Exactly solvable pieces for the spin-1/2 Heisenberg model on the simplex-decorated CdSO₄ net, J = (1, 1/3, −3/4, 1, 2/3)

Spins 1/2 sit on the infinite CdSO₄ net with every site replaced by a fully connected group of sites, one for each of its bonds. Its 3D cell has eight sites (A1 to A4, B1 to B4), and A2(1,0,0) is A2 shifted by (1,0,0) cells. Each cell's 16 bonds form five symmetry classes:
class 1, J₁ = 1: A1–B1, A1–B2, A2–B1, A2–B2, A3–B3, A3–B4, A4–B3, A4–B4 (making squares)
class 2, J₂ = 1/3: A1–A2, A3–A4 (making dimers)
class 3, J₃ = −3/4: B1–B2, B3–B4 (making dimers)
class 4, J₄ = 1: A1–A2(1,0,0), A3–A4(0,−1,0) (making dimers)
class 5, J₅ = 2/3: B1–B3, B2–B4(0,0,1) (making dimers)
H = Σ J Sᵢ·Sⱼ counts each bond once, with ħ = 1. Bound the ground-state energy per site, e.

Decimal bounds are rounded outwards (lower ones down, upper ones up). Gaps and percentages come from the printed numbers.

Let cₖ be the mean of ⟨S·S⟩ over class k. The classes have 1, 1/4, 1/4, 1/4 and 1/4 bonds per site, so e = c₁ + (1/12)c₂ − (3/16)c₃ + (1/4)c₄ + (1/6)c₅. An operator inequality on a small piece, averaged over its symmetry copies, constrains c₁, c₂, c₃, c₄ and c₅ in any state. Minimizing e under such constraints gives a lower bound. A piece's sites are numbered as listed, and a sum of spins shares its letter with its quantum number.

Single bonds allow −3/4 ≤ c₁, c₂, c₃, c₄, c₅ ≤ 1/4, so e ≥ −75/64, with the optimum c = (−3/4, −3/4, 1/4, −3/4, −3/4).

Stars.
(a) On the three-arm star {A1, A2, B1, B2}, K = S₂+S₃+S₄ and T = S₁+K give S₁·K = (1/2)T(T+1) − (1/2)K(K+1) − 3/8, with minimum −5/4 at (K, T) = (3/2, 1) (next −3/4 at (1/2, 0), then 1/4 at (1/2, 1)). Its bonds 1–3, 1–4 (class 1) and 1–2 (class 2) give 2c₁ + c₂ ≥ −5/4, which the last optimum's −9/4 violates.
(b) The three-arm star {A1, B1, B2, A2(1,0,0)} has the levels of (a). Its bonds 1–2, 1–3 (class 1) and 1–4 (class 4) give 2c₁ + c₄ ≥ −5/4, which the last optimum's −9/4 violates.
(c) The three-arm star {B1, A1, A2, B3} has the levels of (a). Its bonds 1–2, 1–3 (class 1) and 1–4 (class 5) give 2c₁ + c₅ ≥ −5/4, which the last optimum's −9/4 violates.
By c₃ ≤ 1/4, (a), (b) and (c), e = (3/16)(−c₃) + (1/12)(2c₁ + c₂) + (1/4)(2c₁ + c₄) + (1/6)(2c₁ + c₅) ≥ −3/64 − 5/48 − 5/16 − 5/24 = −43/64, now at c = (−1/2, −1/4, 1/4, −1/4, −1/4).

Simplices.
(d) On the triangle {A1, A2, B2}, T = S₁+S₂+S₃ gives S₁·S₂ + S₁·S₃ + S₂·S₃ = (1/2)T(T+1) − 9/8, with minimum −3/4 at T = 1/2 (next 3/4 at 3/2). Its bonds 1–3, 2–3 (class 1) and 1–2 (class 2) give 2c₁ + c₂ ≥ −3/4, which the last optimum's −5/4 violates.
By c₃ ≤ 1/4, (b), (c) and (d), e = (3/16)(−c₃) + (1/4)(2c₁ + c₄) + (1/6)(2c₁ + c₅) + (1/12)(2c₁ + c₂) ≥ −3/64 − 5/16 − 5/24 − 1/16 = −121/192, now at c = (−1/4, −1/4, 1/4, −3/4, −3/4).

Complete multipartite pieces.
(e) On the square {A1, A2, B1, B2} (opposite corners first), K = S₁+S₂, L = S₃+S₄ and T = K+L give K·L = (1/2)T(T+1) − (1/2)L(L+1) − (1/2)K(K+1), with minimum −2 at (K, L, T) = (1, 1, 0) (next −1 at (1, 1, 1)). Its four bonds of class 1 give 4c₁ ≥ −2, which the last optimum's −1 satisfies.
They gain nothing, as c = (−1/4, −1/4, 1/4, −3/4, −3/4) still satisfies both inequalities kept for these pieces. The other is 2c₁ + c₂ + c₃ ≥ −2, from equal weights on the square {A1, B1, A2, B2} (opposite corners first).

Pieces with weighted inner bonds gain nothing, as c = (−1/2, 1/4, 1/4, −1/4, −1/4) has the same energy and satisfies the earlier ones and all 48 inequalities kept for these pieces, which aren't listed here.

Trial states give upper bounds.
Put A3, A4, B1 and B2 down and A1, A2, B3 and B4 up, reversing with each step along the first or second axis. Then 8 of 8, 0 of 2, 0 of 2, 2 of 2 and 2 of 2 bonds are antiparallel, so c = (−1/4, 1/4, 1/4, −1/4, −1/4) and e ≤ −73/192 < −0.3802.
On each antiparallel bond, with i up and j down, now apply exp(−2iθ SˣᵢSʸⱼ), and write s = sin θ, u = cos θ. These gates commute, and a partner of spin S shortens a site's mean spin by u^(2S). Summing 2S over a site's partners gives m = 3. With g = uᵐ⁻¹, a gated bond's ⟨S·S⟩ is multiplied by gᵢgⱼ + s(gᵢ + gⱼ), and any other's by u^(2S) for each partner that its ends don't share:
  c₁ = −(1/4)u⁴ − (1/2)su²
  c₂ = (1/4)u²
  c₃ = (1/4)u²
  c₄ = −(1/4)u⁴ − (1/2)su²
  c₅ = −(1/4)u⁴ − (1/2)su²
At s = 0.35, c ≈ (−0.3461, 0.2194, 0.2194, −0.3461, −0.3461) and e ≤ −0.5131.
Or isolate the tetrahedra {B1, B2, A1, A2} and {B3, B4, A3, A4}, repeated in every cell. Rotation-averaged ground states make all other bonds vanish. On {B1, B2, A1, A2}, K = S₁+S₂, L = S₃+S₄ and T = K+L give K·L + (1/3)S₃·S₄ − (3/4)S₁·S₂ = (1/2)T(T+1) − (1/3)L(L+1) − (7/8)K(K+1) + 5/16, with minimum −101/48 at (K, L, T) = (1, 1, 0). So e ≤ (−2 × 101/48)/8 = −101/192 < −0.5260.

Each row keeps the pieces above it, except in the last column. Gaps run from the exact fractions above to the −101/192 of the product of pieces, relative to its magnitude.
pieces added | inequalities kept for these pieces (the strongest for each left side) | e ≥ | gap | e ≥ from these and single bonds
single bonds | 10 | −1.1719 | 123% | −1.1719
stars | 15 | −0.6719 | 28% | −0.6719
simplices | 3 | −0.6303 | 20% | −0.8386
complete multipartite pieces | 2 | −0.6303 | 20% | −0.9219
pieces with weighted inner bonds | 48 | −0.6303 | 20% | −0.6303
The last column also rests on:
  4c₁ + 2c₃ ≥ −3/2, from weights 2 (3–4) and 1 (1–3, 1–4, 2–3, 2–4) on the braced square {A1, A2, B1, B2}
  4c₁ + c₃ + 2c₄ ≥ −9/4, from weights 2 (1–2, 1–3, 1–4) and 1 (3–4) on the tailed triangle {A1, A2(1,0,0), B1, B2}
  4c₁ + c₂ + 2c₅ ≥ −9/4, from weights 2 (1–2, 1–3, 1–4) and 1 (3–4) on the tailed triangle {B1, B3, A1, A2}
  for simplices, e = (5/12)(−c₂) + (3/16)(−c₃) + (1/4)c₄ + (1/6)c₅ + (1/2)(2c₁ + c₂) ≥ −5/48 − 3/64 − 3/16 − 1/8 − 3/8 = −161/192
  for complete multipartite pieces, e = (1/12)c₂ + (3/16)(−c₃) + (1/4)c₄ + (1/6)c₅ + (1/4)(4c₁) ≥ −1/16 − 3/64 − 3/16 − 1/8 − 1/2 = −59/64
  for pieces with weighted inner bonds, e = (19/48)(−c₃) + (1/24)(4c₁ + 2c₃) + (1/8)(4c₁ + c₃ + 2c₄) + (1/12)(4c₁ + c₂ + 2c₅) ≥ −19/192 − 1/16 − 9/32 − 3/16 = −121/192
Of the inequalities kept in all rows together, 59 aren't printed above, as no bound in the table needs them.

So −0.6303 ≤ e ≤ −0.5260. The product of pieces, with c = (−1/2, 1/4, 1/4, 0, 0), leaves slack 0 in c₃ ≤ 1/4, 1/4 in (b), 1/4 in (c) and 0 in (d). Multiplied by 3/16, 1/4, 1/6 and 1/12, that is 0%, 60%, 40% and 0% of the gap of 5/48. With e ≤ −101/192, single bonds and the lettered inequalities force −0.500 ≤ c₁ ≤ −0.125; c₂ ≥ −0.500; c₃ ≥ −0.306; c₄ ≤ 0.167.

Varying J₅ alone also uses:
  4c₁ + c₂ + 2c₅ ≥ −9/4, as above
The bound is then a broken line:
J₅ | optimal c | e ≥
0 to 1 | (−1/2, 1/4, 1/4, −1/4, −1/4) | −113/192 − (1/16)J₅
1 to 2 | (−1/4, 1/4, 1/4, −3/4, −3/4) | −89/192 − (3/16)J₅